The two lowest S levels of three bosons on a centre of charge 6, by Lehmann's method

Three identical spinless bosons of unit mass and charge −1 move around a fixed charge Z = 6. In the continuum and in atomic units, H = Σᵢ(pᵢ²/2 − 6/rᵢ) + Σᵢ<ⱼ 1/rᵢⱼ. The sector S has L = 0 and even parity, with multiplets at E₁ ≤ E₂ ≤ …. Enclose E₁ and E₂.

Bounds and ranges are rounded outwards (lower ends down, upper ends up), with c and η rounded up. Gaps and the last table's ranges come from the printed numbers.

For a large nuclear charge Z, first-order perturbation theory gives:
order as Z → ∞ | configuration | energy | at Z = 6
1 | 1s³ | −(3/2)Z² + 1.8750Z | −42.75
2 | 1s²2s | −(9/8)Z² + 1.0886Z | −33.97
3 | 1s²3s | −(19/18)Z² + 0.8355Z | −32.99

Lehmann's method needs a proved count of the S levels below some ρ. Bazley's inequality 1/r₁₂ ≥ P(P r₁₂ P)⁻¹P gives solvable Hamiltonians below H, where P projects on pairs from a set of hydrogenic and compact Slater-type orbitals. All omitted orbitals of each l are lowered to the first of them (marked ≥) and feel no repulsion, so the lowest state that uses one is infinitely degenerate, and caps every bound.
orbitals | states | cap (core + omitted orbitals) | E₁ ≥ | E₂ ≥ | E₃ ≥
no repulsion | – | – | −54 | −40.5 | −38
1s–3s | 10 | S + ≥4s at −34.285 | −45.516 | −35.579 | −34.285
1s–4s + 2 compact | 40 | S + ≥5s at −33.381 | −44.302 | −35.007 | −33.670
1s–4s + 14 compact | 409 | S + ≥5s at −33.185 | −43.706 | −34.655 | −33.418
1s–6s + 25 compact | 1628 | S + ≥7s at −32.815 | −43.657 | −34.615 | −33.387

From above, 450 Gaussians exp(−Σ aᵢⱼ rᵢ·rⱼ), projected on S, give E₁ ≤ −43.5516124 and E₂ ≤ −34.560001. E₁ and E₂ are at least 8.9 apart; E₂ and E₃ are at least 1.1 apart. So exactly two levels lie below ρ = −33.387.

If (H − x)(H − ρ)/(H + c) is negative on a j-dimensional trial space, with H + c > 0, at least j levels lie between x and ρ. For normalized Ritz vectors ψᵢ with values Uᵢ, the inverse is needed only on Rᵢ = (H − Uᵢ)ψᵢ, and only from above (Goerisch). Split H into kinetic and potential energy, T + V. In this sector H ≥ −43.657, so a dilation gives 0.67T + V ≥ −43.657/0.67. Hence H + c ≥ 0.33(T + 4) for c = 66.5 ≥ 0.33 × 4 + 43.657/0.67. Heat kernels then give a matrix η ≥ ⟨Rᵢ,(T + 4)⁻¹Rⱼ⟩. As (ρ + c)/0.33 ≤ 101, level i loses about 101ηᵢᵢ/(ρ − Uᵢ) while that is well below the spacings. Otherwise a higher vector's loss can drag down the levels beneath it. The proved bounds solve the whole 2×2 problem, in ball arithmetic.
10 Gaussians (0.4 s):
  U₁ = −43.456, ‖R₁‖² = 406, η₁₁ = 0.0974, proved E₁ ≥ −44.394
  U₂ = −34.470, ‖R₂‖² = 323, η₂₂ = 0.0994, proved E₂ ≥ −41.61
30 Gaussians (1.7 s):
  U₁ = −43.5455, ‖R₁‖² = 137, loss ≈ 101 × 0.00623/10.2 = 0.062, proved E₁ ≥ −43.6069
  U₂ = −34.552, ‖R₂‖² = 109, loss ≈ 101 × 0.00786/1.17 = 0.68, proved E₂ ≥ −35.215
80 Gaussians (5.4 s):
  U₁ = −43.55131, ‖R₁‖² = 39.4, loss ≈ 101 × 3.34×10⁻⁴/10.2 = 0.0033, proved E₁ ≥ −43.55461
  U₂ = −34.5596, ‖R₂‖² = 32.3, loss ≈ 101 × 3.50×10⁻⁴/1.17 = 0.030, proved E₂ ≥ −34.5897
200 Gaussians (20 s):
  U₁ = −43.5516051, ‖R₁‖² = 10.1, loss ≈ 101 × 9.69×10⁻⁶/10.2 = 9.6×10⁻⁵, proved E₁ ≥ −43.5517009
  U₂ = −34.559993, ‖R₂‖² = 8.20, loss ≈ 101 × 1.06×10⁻⁵/1.17 = 9.2×10⁻⁴, proved E₂ ≥ −34.560893
450 Gaussians (73 s):
  U₁ = −43.5516124, ‖R₁‖² = 3.22, loss ≈ 101 × 1.55×10⁻⁶/10.2 = 1.5×10⁻⁵, proved E₁ ≥ −43.5516278
  U₂ = −34.560001, ‖R₂‖² = 2.29, loss ≈ 101 × 2.04×10⁻⁶/1.17 = 1.8×10⁻⁴, proved E₂ ≥ −34.560176

Lower bounds with 450 Gaussians, and gaps relative to binding energies of about 11.1 and 2.15:
method | E₁ | E₂
comparison Hamiltonian | −43.657 (0.95%) | −34.615 (2.6%)
Lehmann without the weight 1/(H + c) | −43.873 (2.9%) | −36.51 (91%)
one vector, ρ = the next comparison level | −43.5516292 (0.00015%) | −34.560176 (0.0081%)
one vector, ρ = the bound just proved for the level above | −43.5516292 (0.00015%) | −34.560176 (0.0081%)
both vectors together | −43.5516278 (0.00014%) | −34.560176 (0.0081%)
For E₁, moving ρ from −34.615 to −33.387 by including the higher vector narrows the gap by a factor of 1.1.

The S continuum starts at the lowest S level of two bosons, which a separate calculation puts in [−32.406251, −32.406246]. The best enclosures follow, with each binding energy also written as 8/ν². The last two columns are the trial states', and uncertified.
i | Eᵢ | Eᵢ − E₁ | binding | ν | ⟨Σrᵢ⟩ | repulsion
1 | [−43.5516278, −43.5516124] | 0 | [11.145361, 11.145382] | [0.84722256, 0.84722337] | 0.859 | 9.651
2 | [−34.560176, −34.560001] | [8.99143, 8.99163] | [2.15375, 2.15393] | [1.927210, 1.927292] | 1.93 | 5.355